Bounds on BH₃⁶⁺ (line, R = 1.25 bohr) carried over from other molecules

Two electrons move in the continuum around fixed nuclei: H(1), B, H(2) and H(3) lie on a line in that order, with spacing R, where R = 1.25. In atomic units Ĥ = h₁ + h₂ + 1/r₁₂, with h = −∇²/2 − 1/r_H(1) − 5/r_B − 1/r_H(2) − 1/r_H(3). Energies omit the nuclear repulsion, 1/1.25 + 2·5/1.25 + 1/2.5 + 5/2.5 + 1/3.75 ≈ 11.467. The point group is C∞v, of whose rotations about the z axis only multiples of 45° are used to sort the states. How well do certified results for other charges and sizes bound the energy E of its lowest singlet and triplet, with no new integral?

Bounds are rounded outwards (lower ones down, upper ones up), with L/κ and its weighted sum rounded down and the cost of missing charge up. Percentages come from the printed numbers.

Let another molecule have the certified lower bound L, and fit on some of these centres when enlarged κ times. Scaling gives κT − ΣZ/r + 1/r₁₂ ≥ L/κ with its charges Z, where T is the kinetic energy. From a library of solved molecules of comparable charge and size, a linear program picks some, with weights w that use no more repulsion than Ĥ has (Σw ≤ 1), and leave a share t = 1 − Σwκ ≥ 0 of T. If charges totalling z are missing once w is rounded down, they and tT are bounded like a hydrogenic atom, which costs z²/t for singlets and 5z²/(8t) for triplets. Then E is at least Σ wL/κ less that cost. Each row names a molecule, its charges and the centres that it is put on, and κ is the first two centres' distance here over that in the molecule (rounded up if irrational).

singlets of diatomics | L | κ | Z at H(1) | Z at B | Z at H(2) | Z at H(3) | L/κ | w
BeHe⁴⁺ (4, 2) on B, H(3) | −14.991 | 2.5/3 = 5/6 | 0 | 4 | 0 | 2 | −17.990 | 2/7
BeLi⁵⁺ (4, 3) on B, H(1) | −18.705 | 1.25/1.25 = 1 | 3 | 4 | 0 | 0 | −18.705 | 2/21
BHe⁵⁺ (5, 2) on B, H(2) | −25.252 | 1.25/1.25 = 1 | 0 | 5 | 2 | 0 | −25.252 | 2/7
BLi⁶⁺ (5, 3) on B, H(3) | −24.434 | 2.5/2.5 = 1 | 0 | 5 | 0 | 3 | −24.434 | 1/7
NC¹¹⁺ (7, 6) on B, H(1) | −56.939 | 1.25/1 = 1.25 | 6 | 7 | 0 | 0 | −45.552 | 5/42
NC¹¹⁺ (7, 6) on B, H(2) | −56.939 | 1.25/1 = 1.25 | 0 | 7 | 6 | 0 | −45.552 | 1/14
weighted sum |  | 1 | 1 | 5 | 1 | 1 | −26.3035 | 1

No charge is missing, so E ≥ −26.3035.

singlets of up to three centres | L | κ | Z at H(1) | Z at B | Z at H(2) | Z at H(3) | L/κ | w
BeLiHe⁷⁺ (3, 4, 2) on H(1), B, H(2) | −20.364 | 1.25/1.5 = 5/6 | 3 | 4 | 2 | 0 | −24.437 | 0.174
NeHe¹⁰⁺ (10, 2) on B, H(3) | −97.108 | 2.5/1.25 = 2 | 0 | 10 | 0 | 2 | −48.554 | 0.019
BHe⁵⁺ (5, 2) on B, H(1) | −25.252 | 1.25/1.25 = 1 | 2 | 5 | 0 | 0 | −25.252 | 0.237
BHe⁵⁺ (5, 2) on B, H(2) | −25.252 | 1.25/1.25 = 1 | 0 | 5 | 2 | 0 | −25.252 | 0.208
BLi⁶⁺ (5, 3) on B, H(3) | −24.434 | 2.5/2.5 = 1 | 0 | 5 | 0 | 3 | −24.434 | 0.32
NC¹¹⁺ (7, 6) on B, H(2) | −56.939 | 1.25/1 = 1.25 | 0 | 7 | 6 | 0 | −45.552 | 0.038
weighted sum |  | 0.9955 | 0.996 | 4.977 | 0.992 | 0.998 | −25.9616 | 0.996

With z = 0.004 + 0.023 + 0.008 + 0.002 and t = 0.0045, E ≥ −25.9616 − 0.3043 = −26.2659.

singlets of up to four centres | L | κ | Z at H(1) | Z at B | Z at H(2) | Z at H(3) | L/κ | w
BeLiHe⁷⁺ (3, 4, 2) on H(2), B, H(1) | −20.364 | 1.25/1.5 = 5/6 | 2 | 4 | 3 | 0 | −24.437 | 0.2
LiHeH₂⁵⁺ (2, 3, 1, 1) on H(1), B, H(2), H(3) | −10.086 | 1.25/2.5 = 0.5 | 2 | 3 | 1 | 1 | −20.172 | 1/15
NeHe¹⁰⁺ (10, 2) on B, H(3) | −97.108 | 2.5/1.25 = 2 | 0 | 10 | 0 | 2 | −48.554 | 1/15
BHe⁵⁺ (5, 2) on B, H(1) | −25.252 | 1.25/1.25 = 1 | 2 | 5 | 0 | 0 | −25.252 | 7/30
BHe⁵⁺ (5, 2) on B, H(2) | −25.252 | 1.25/1.25 = 1 | 0 | 5 | 2 | 0 | −25.252 | 1/6
BLi⁶⁺ (5, 3) on B, H(3) | −24.434 | 2.5/2.5 = 1 | 0 | 5 | 0 | 3 | −24.434 | 4/15
weighted sum |  | 1 | 1 | 5 | 1 | 1 | −26.0857 | 1

No charge is missing, so E ≥ −26.0857. From above, the library's best singlet trial function for this shape, that of CH₃⁷⁺ (1, 6, 1, 1) on H(1), B, H(2), H(3), with κ = 1.25, has T ≤ 32.398, 1/r₁₂ ≤ 3.438 and Σ1/r ≥ 1.999 at H(1), 11.373 at B, 2.004 at H(2) and 1.000 at H(3), so E ≤ 32.398/1.25² + (3.438 − 1.999 − 5·11.373 − 2.004 − 1.000)/1.25 ≤ −26.009.

triplets of diatomics | L | κ | Z at H(1) | Z at B | Z at H(2) | Z at H(3) | L/κ | w
BeLi⁵⁺ (4, 3) on B, H(1) | −17.246 | 1.25/1.25 = 1 | 3 | 4 | 0 | 0 | −17.246 | 1/27
BeLi⁵⁺ (4, 3) on B, H(2) | −17.246 | 1.25/1.25 = 1 | 0 | 4 | 3 | 0 | −17.246 | 5/27
BHe⁵⁺ (5, 2) on B, H(2) | −19.284 | 1.25/1.25 = 1 | 0 | 5 | 2 | 0 | −19.284 | 2/9
BLi⁶⁺ (5, 3) on B, H(3) | −19.815 | 2.5/2.5 = 1 | 0 | 5 | 0 | 3 | −19.815 | 1/3
CBe⁸⁺ (6, 4) on B, H(1) | −33.279 | 1.25/1.25 = 1 | 4 | 6 | 0 | 0 | −33.279 | 2/9
weighted sum |  | 1 | 1 | 5 | 1 | 1 | −22.1182 | 1

No charge is missing, so E ≥ −22.1182.

triplets of up to three centres | L | κ | Z at H(1) | Z at B | Z at H(2) | Z at H(3) | L/κ | w
BeHe₂⁶⁺ (2, 4, 2) on H(1), B, H(2) | −15.470 | 1.25/1.5 = 5/6 | 2 | 4 | 2 | 0 | −18.564 | 5/12
BHe₂⁷⁺ (2, 5, 2) on H(1), B, H(2) | −20.802 | 1.25/1.5 = 5/6 | 2 | 5 | 2 | 0 | −24.963 | 1/12
NeHe¹⁰⁺ (10, 2) on B, H(3) | −64.282 | 2.5/1.25 = 2 | 0 | 10 | 0 | 2 | −32.141 | 1/12
BHe⁵⁺ (5, 2) on B, H(3) | −17.010 | 2.5/2.5 = 1 | 0 | 5 | 0 | 2 | −17.010 | 5/12
weighted sum |  | 1 | 1 | 5 | 1 | 1 | −19.5812 | 1

No charge is missing, so E ≥ −19.5812.

triplets of up to four centres | L | κ | Z at H(1) | Z at B | Z at H(2) | Z at H(3) | L/κ | w
LiH₃⁴⁺ (1, 3, 1, 1) on H(1), B, H(2), H(3) | −7.393 | 1.25/2.5 = 0.5 | 1 | 3 | 1 | 1 | −14.786 | 1/3
CH₃⁷⁺ (1, 6, 1, 1) on H(1), B, H(2), H(3) | −26.733 | 1.25/1 = 1.25 | 1 | 6 | 1 | 1 | −21.387 | 2/3
weighted sum |  | 1 | 1 | 5 | 1 | 1 | −19.1867 | 1

No charge is missing, so E ≥ −19.1867. From above, the library's best triplet trial function for this shape, that of CH₃⁷⁺ (1, 6, 1, 1) on H(1), B, H(2), H(3), with κ = 1.25, has T ≤ 21.566, 1/r₁₂ ≤ 1.185 and Σ1/r ≥ 1.749 at H(1), 7.296 at B, 2.703 at H(2) and 1.248 at H(3), so E ≤ 21.566/1.25² + (1.185 − 1.749 − 5·7.296 − 2.703 − 1.248)/1.25 ≤ −18.993.

Solving this system directly shows the losses. In brackets is each bound's distance from the direct upper bound, relative to the ionization energy (the ion's ground energy, from a separate trial function, less this level's upper bound: −14.501 + 26.033 = 11.532 for ¹Σ⁺, −14.501 + 19.026 = 4.525 for ³Σ⁺):

spin | direct enclosure | direct, without electron repulsion | carried lower bounds | carried upper bound
singlet | [−26.0331912, −26.0331714] | −29.022 (26%) | −26.3035 (2.3%), −26.2659 (2.0%), −26.0857 (0.46%) | −26.009 (0.21%)
triplet | [−19.02868, −19.02648] | −20.052 (23%) | −22.1182 (68%), −19.5812 (12%), −19.1867 (3.5%) | −18.993 (0.74%)

The carried bounds alone put the triplet at least 6.8223 above the singlet.